Boundary terms in a cluster bound for the Kondo lattice model on the kagome lattice at n = 4/3

Spin-½ electrons move on an infinite two-dimensional lattice with sites A, B and C in each cell. Each site i also has a localized spin ½, labelled i′. Each cell's bonds, with the far end's cell offset in brackets, are A–B, A–C, B–C, B–A(1,0), C–A(0,1), B–C(1,−1). Each site has four bonds.

  H = −Σ_bonds t T_ij + Σ_sites J_K S_i·S_i′,

with T_ij = Σ_σ (c†_iσ c_jσ + h.c.), n_i = n_i↑ + n_i↓ and S_i the spin at i. Here t = 1 and J_K = 4. There are n = 4/3 electrons per site, or 4 per cell, and e is the ground-state energy per site.

Take the cluster A00 B00 C00 A01, with sites numbered 1 to 4 in that order. Sites are named by position, so B10 is site B of cell (1,0). Which equalities between the means of equivalent operators raise its lower bound on e most, starting from equal weights?

Bounds are rounded outwards (lower ones down, upper ones up), and a tiny safety margin can shift even round values. Gaps and percentages come from the printed numbers.

Averaging a ground state over the lattice's symmetries keeps its energy and gives equivalent terms equal means. All sites are equivalent. So if a cluster operator h has the same total coefficient, for each type of term, as one cell of H − μ Σ n_i, then 3e − 4μ = ⟨h⟩, which is at least the lowest level λ of h over all sectors of particle number and Sᶻ. Each bound has its own best μ, and a cluster's means refer to a mixture of the lowest states of h with the right density. The cluster has the bonds 12 13 23 34. Equal weights give
  h = −1.5(T_12 + T_13 + T_23 + T_34) + 3(S_1·S_1′ + S_2·S_2′ + S_3·S_3′ + S_4·S_4′) − μ[0.75(n_1 + n_2 + n_3 + n_4)],
and e ≥ −2.9675 at μ ≈ 3.06. The largest sector has 346 states. Some of the means that should agree are (uncertified)
  S_1·S_1′ −0.464, S_2·S_2′ −0.464, S_3·S_3′ −0.354, S_4·S_4′ −0.443;
  T_12 0.615, T_13 0.565, T_23 0.565, T_34 0.741;
  n_1 1.320, n_2 1.320, n_3 1.338, n_4 1.355.

Upper bounds come from trial states. Uncorrelated sites, filled at random so as to minimize just the on-site terms, have energy −2. A Fermi sea among frozen local spins (hardly any net spin) gives e ≤ −1.6494. Separate strips holding 5/6 of the bonds, in matrix-product states of bond dimension 120, give e ≤ −2.5781. A gap is the distance from a lower bound to −2.5781, relative to the energy −2 + 2.5781 = 0.5781 gained over the uncorrelated sites.

If operators F and G are equivalent in the lattice, a multiple of F − G may be added to h, and the best one forces ⟨F⟩ = ⟨G⟩. We write d_i = n_i↑ n_i↓, Y_ij = Σ_σ (c†_iσ c_jσ + h.c.)(n_i,−σ − n_j,−σ)² and S_ij = ½ c†_i σ c_j + h.c. (σ being the Pauli matrices). For the five types of operator whose means disagree most, among simple ones on up to three orbitals, imposing just the most violated relation gives
  n_1 T_34 − n_4 T_13, with mean 0.204: e ≥ −2.9634;
  n_2 T_34 − n_4 T_23, with mean 0.204: e ≥ −2.9634;
  Y_34 − Y_12, with mean 0.192: e ≥ −2.9607;
  T_34 − T_13, with mean 0.176: e ≥ −2.9604;
  n_4 S_3·S_3′ − n_2 S_1·S_1′, with mean 0.170: e ≥ −2.9614.
Each step below makes such trials and keeps the best, reoptimizing all coefficients. An arrow is a translation, and ~ another symmetry.
step | F | G | their sites | ⟨F⟩, ⟨G⟩ before | both after | lower bound | its rise as a share of the starting gap
1 | T_34 | T_13 | C00 A01 ~ A00 C00 | 0.741, 0.565 | 0.641 | −2.9604 | 1.8%
2 | S_1′·S_13 | S_3′·S_34 | A00 C00 ~ C00 A01 | 0.328, 0.125 | 0.244 | −2.9470 | 3.4%
3 | n_3 d_4 | n_1 d_2 | C00 A01 ~ A00 B00 | 0.455, 0.308 | 0.378 | −2.9427 | 1.1%
4 | S_1′·S_12 | S_4′·S_34 | A00 B00 ~ A01 C00 | 0.362, 0.195 | 0.270 | −2.9316 | 2.9%
5 | T_34 | T_23 | C00 A01 ~ B00 C00 | 0.630, 0.472 | 0.573 | −2.9248 | 1.7%
6 | S_2′·S_12 | S_3′·S_34 | B00 A00 ~ C00 A01 | 0.344, 0.231 | 0.267 | −2.9212 | 0.9%
7 | S_3·S_3′ | S_1·S_1′ | C00 ~ A00 | −0.365, −0.528 | −0.409 | −2.9059 | 3.9%
8 | n_2 d_1 | n_3 d_2 | B00 A00 ~ C00 B00 | 0.455, 0.317 | 0.386 | −2.8980 | 2.0%
9 | n_4 | n_3 | A01 ~ C00 | 1.363, 1.304 | 1.335 | −2.8956 | 0.6%
10 | n_4 S_1·S_1′ | n_1 S_4·S_4′ | A01 A00 ~ A00 A01 | −0.578, −0.654 | −0.603 | −2.8831 | 3.2%
11 | S_3′·S_13 | S_1′·S_12 | C00 A00 ~ A00 B00 | 0.298, 0.192 | 0.225 | −2.8729 | 2.6%
12 | Y_12 | Y_23 | A00 B00 ~ B00 C00 | 0.205, 0.066 | 0.105 | −2.8646 | 2.1%

At step 10 the largest mismatch, 0.092 between S_2′·S_24 and S_4′·S_24, would have gained 0.0021, against 0.0125 for the one kept. Steps 2, 3, 4, 6, 8, 10, 11 and 12 bring in operators that h did not contain. Rounded to three decimals, the final certificate, at μ = 2.996, adds to h
  0.375(T_34 − T_13) − 0.37(S_1′·S_13 − S_3′·S_34) + 0.256(n_3 d_4 − n_1 d_2) + 1.108(S_1′·S_12 − S_4′·S_34) + 0.29(T_34 − T_23) + 0.856(S_2′·S_12 − S_3′·S_34) + 3.67(S_3·S_3′ − S_1·S_1′) + 0.115(n_2 d_1 − n_3 d_2) + 2.025(n_4 − n_3) + 1.404(n_4 S_1·S_1′ − n_1 S_4·S_4′) + 0.609(S_3′·S_13 − S_1′·S_12) + 0.333(Y_12 − Y_23).
With 0, 1, 2, … electrons the lowest levels are about 0.00, −10.63, −16.45, −18.75, −19.97, −20.577, −20.578, −20.578, −17.98. The proved minimum gives e ≥ [−20.5779 + 2.996 × 4]/3 ≥ −2.8647. A separate certificate, not shown, has less rounded coefficients, and its own minimum over all particle numbers gives −2.8646.

Optimizing the weights of H's terms imposes 9 relations and gives −2.9309. Whole families (on any orbitals, primed or not), with P_ij = c†_i↑ c†_i↓ c_j↓ c_j↑ + h.c., X_ij = Σ_σ (c†_iσ c_jσ + h.c.) n_i,−σ and R_kij = c†_k↑ c†_k↓ (c_i↓ c_j↑ + c_j↓ c_i↑) + h.c., add to that:
family | more relations | lower bound | share of that gap closed
+ S_k·S_ij | 17 | −2.8262 | 30%
+ n_k S_i·S_j | 46 | −2.8523 | 22%
+ d_k S_i·S_j | 46 | −2.8529 | 22%
+ X_ij | 9 | −2.8943 | 10%
+ Y_ij | 3 | −2.9004 | 8.6%
+ n_i d_j | 9 | −2.9007 | 8.6%
+ d_i d_j | 3 | −2.9009 | 8.5%
+ n_i n_j | 3 | −2.9104 | 5.8%
+ P_ij | 3 | −2.9111 | 5.6%
+ S_i·S_j | 15 | −2.9119 | 5.4%
+ d_i | 3 | −2.9270 | 1.1%
+ n_k T_ij | 4 | −2.9299 | 0.3%
+ R_kij | 4 | −2.9302 | 0.2%
+ d_k T_ij | 4 | −2.9305 | 0.1%
+ the families on up to two orbitals together | 48 | −2.8556 | 21%
The first eight families' largest mismatches at the optimized weights are S_1′·S_12 0.335 against S_4′·S_34 0.105; n_1 S_1′·S_2′ 0.161 against n_3 S_3′·S_4′ 0.027; d_3 S_4·S_4′ −0.165 against d_1 S_2·S_2′ −0.232; X_12 0.555 against X_43 0.431; Y_34 0.236 against Y_12 0.041; n_3 d_4 0.424 against n_1 d_2 0.341; d_3 d_4 0.081 against d_1 d_2 0.006; n_3 n_4 1.715 against n_1 n_2 1.655.

The gap 0.2775 of the bound −2.8556 splits among the terms of H by the difference of their uncertified means:
term | coefficient per site | mean in the bound | in the best trial state | part of the gap
S_i·S_i′ | 4 | −0.4484 | −0.4652 | −0.067
T_ij | −2 | 0.5310 | 0.3587 | 0.345

Result: −2.8262 ≤ e ≤ −2.5781, a gap of 43%. The lower bound comes from adding the family S_k·S_ij, by a separate certificate that is not shown.